The order of the levels of a donor with a Gaussian central cell

In the continuum in three dimensions, H = −½∇² + V(r) in atomic units, with V(r) = −1/r − 8e^(−4r²). A level's label starts with its number of radial nodes plus ℓ + 1. In what order do the lowest levels come, and how short a proof does each step have?

Bounds are rounded outwards (lower ones down, upper ones up), and each staircase's heights away from the curve that it bounds, sometimes with an extra margin. Gaps between levels come from the printed numbers.

At a fixed energy ε, w = √r times the radial function obeys w″ = Qw in the variable ln r, with Q = (ℓ + ½)² + 2r²(V − ε). By Sturm's theorem its zeros count the sector's levels below ε, and raising Q can only remove zeros. So a staircase above Q can prove that one level is below ε, and a staircase below Q that the next is above. The table lists consecutive levels from a validated integration, with the running number of states, not counting spin. It then gives the gap to the next level, between the middles of their intervals and relative to the lower one's binding energy, a separating ε, and the fewest steps found for the two staircases, with at most 60 each and round radii.

level | E between | states | gap | ε | steps
1s | −2.403 and −2.402 | 1 | 92% | −0.31 | 3 + 6
2s | −0.2000 and −0.1999 | 2 | 34% | −0.15 | 10 + 9
2p | −0.1313 and −0.1312 | 5 | 43% | −0.1 | 7 + 9
3s | −0.07464 and −0.07463 | 6 | 23% | −0.066 | 25 + 13
3p | −0.05774 and −0.05773 | 9 | 3.8% | – | none found
3d | −0.05557 and −0.05556 | 14 | 30% | −0.051 | 12 + 11
4s | −0.03879 and −0.03878 | 15 | 17% | −0.035 | 35 + 29
4p | −0.032211 and −0.032210 | 18 | 3.0% | – | none found
4d | −0.031254 and −0.031253 | 23 | – | – | –

Three of these pairs of staircases are written out below. On a step of height ±k², let a be k times its length in ln r. Then y = w′/w becomes k(y + k tanh a)/(k + y tanh a) for +k², and k(y − k tan a)/(k + y tan a) for −k². A finite first step starts w at y = k, and the last step adds a zero if it's entered with y < −k. A wall is an infinitely high step, which starts w at zero or ends the count. Each row gives the radius where a step ends, its height (proved in interval arithmetic), a, the new y and the zeros so far. The proof itself uses unrounded a and y.

For 2s < −0.15, Q = 0.25 − 2r + 0.3r² − 16r²e^(−4r²), and a staircase above Q must give at least two zeros:
r | height | a | y | zeros
0.11 | 0.26 | – | 0.5099 | 0
0.195 | −0.15 | 0.2217 | 0.3259 | 0
0.28 | −0.65 | 0.2917 | 0.07473 | 0
0.37 | −1.2 | 0.3053 | −0.2648 | 0
2.05 | −1.71 | 2.239 | 1.108 | 1
4.6 | −2.58 | 1.298 | −1.337 | 1
5.9 | −1.1 | 0.2610 | −2.453 | 1
7.6 | 2.38 | 0.3906 | −4.600 | 1
11.5 | 16.93 | 1.704 | 16.14 | 2
∞ | wall | – | – | 2

For 2p > −0.15, Q = 2.25 − 2r + 0.3r² − 16r²e^(−4r²), and a staircase below Q must give no zeros:
r | height | a | y | zeros
0.285 | 0.76 | – | 0.8718 | 0
0.82 | −0.22 | 0.4957 | 0.3083 | 0
1.35 | 0.07 | 0.1319 | 0.2975 | 0
1.7 | −0.29 | 0.1241 | 0.2155 | 0
2.2 | −0.7 | 0.2157 | 0.03043 | 0
5.2 | −1.09 | 0.8981 | −1.235 | 0
6.8 | −0.04 | 0.05365 | −1.863 | 0
9.3 | 2.52 | 0.4970 | −2.463 | 0
∞ | 9.59 | – | k ≈ 3.097 | 0

For 2p < −0.1, Q = 2.25 − 2r + 0.2r² − 16r²e^(−4r²), and a staircase above Q must give at least one zero:
r | height | a | y | zeros
0.4 | 2.26 | – | 1.503 | 0
2.1 | 0.16 | 0.6633 | 0.5454 | 0
3.2 | −1.06 | 0.4337 | 0.05516 | 0
6.8 | −2.1 | 1.092 | −2.552 | 0
8.9 | 0.3 | 0.1474 | −7.766 | 0
14.5 | 15.31 | 1.910 | 4.470 | 1
∞ | wall | – | – | 1

For 3s > −0.1, Q = 0.25 − 2r + 0.2r² − 16r²e^(−4r²), and a staircase below Q must give at most two zeros:
r | height | a | y | zeros
0.058 | 0.08 | – | 0.2828 | 0
0.14 | −0.32 | 0.4985 | −0.01971 | 0
0.255 | −1.05 | 0.6144 | −0.7529 | 0
1.45 | −2.25 | 2.607 | 0.1042 | 1
2.25 | −3.24 | 0.7909 | −1.621 | 1
7.9 | −4.76 | 2.740 | −0.5281 | 2
10 | −3.07 | 0.4130 | −1.493 | 2
13 | 0.24 | 0.1285 | −2.343 | 2
∞ | 8.04 | – | k ≈ 2.835 | 2

For 3d < −0.051, Q = 6.25 − 2r + 0.102r² − 16r²e^(−4r²), and a staircase above Q must give at least one zero:
r | height | a | y | zeros
2.3 | 6.26 | – | 2.502 | 0
3.5 | 2.19 | 0.6213 | 1.717 | 0
4.5 | 0.5 | 0.1777 | 1.290 | 0
5.5 | −0.68 | 0.1655 | 0.9137 | 0
6.5 | −1.66 | 0.2152 | 0.5472 | 0
7.6 | −2.44 | 0.2442 | 0.1453 | 0
12 | −3.05 | 0.7977 | −1.515 | 0
14 | −1.75 | 0.2039 | −2.344 | 0
16.5 | 1.02 | 0.1659 | −3.523 | 0
20 | 7.06 | 0.5111 | −6.047 | 0
28 | 30.22 | 1.850 | 17.39 | 1
∞ | wall | – | – | 1

For 4s > −0.051, Q = 0.25 − 2r + 0.102r² − 16r²e^(−4r²), and a staircase below Q must give at most three zeros:
r | height | a | y | zeros
0.058 | 0.08 | – | 0.2828 | 0
0.14 | −0.32 | 0.4985 | −0.01971 | 0
0.245 | −0.99 | 0.5568 | −0.6471 | 0
1.35 | −2.29 | 2.583 | 0.2364 | 1
1.9 | −3.19 | 0.6104 | −0.9271 | 1
2.7 | −4.41 | 0.7379 | −4.739 | 1
5.8 | −7.92 | 2.152 | −0.1271 | 2
16.5 | −9.56 | 3.233 | −0.4108 | 3
21.5 | −4.99 | 0.5913 | −2.180 | 3
32 | 4.39 | 0.8332 | −2.586 | 3
∞ | 40.69 | – | k ≈ 6.379 | 3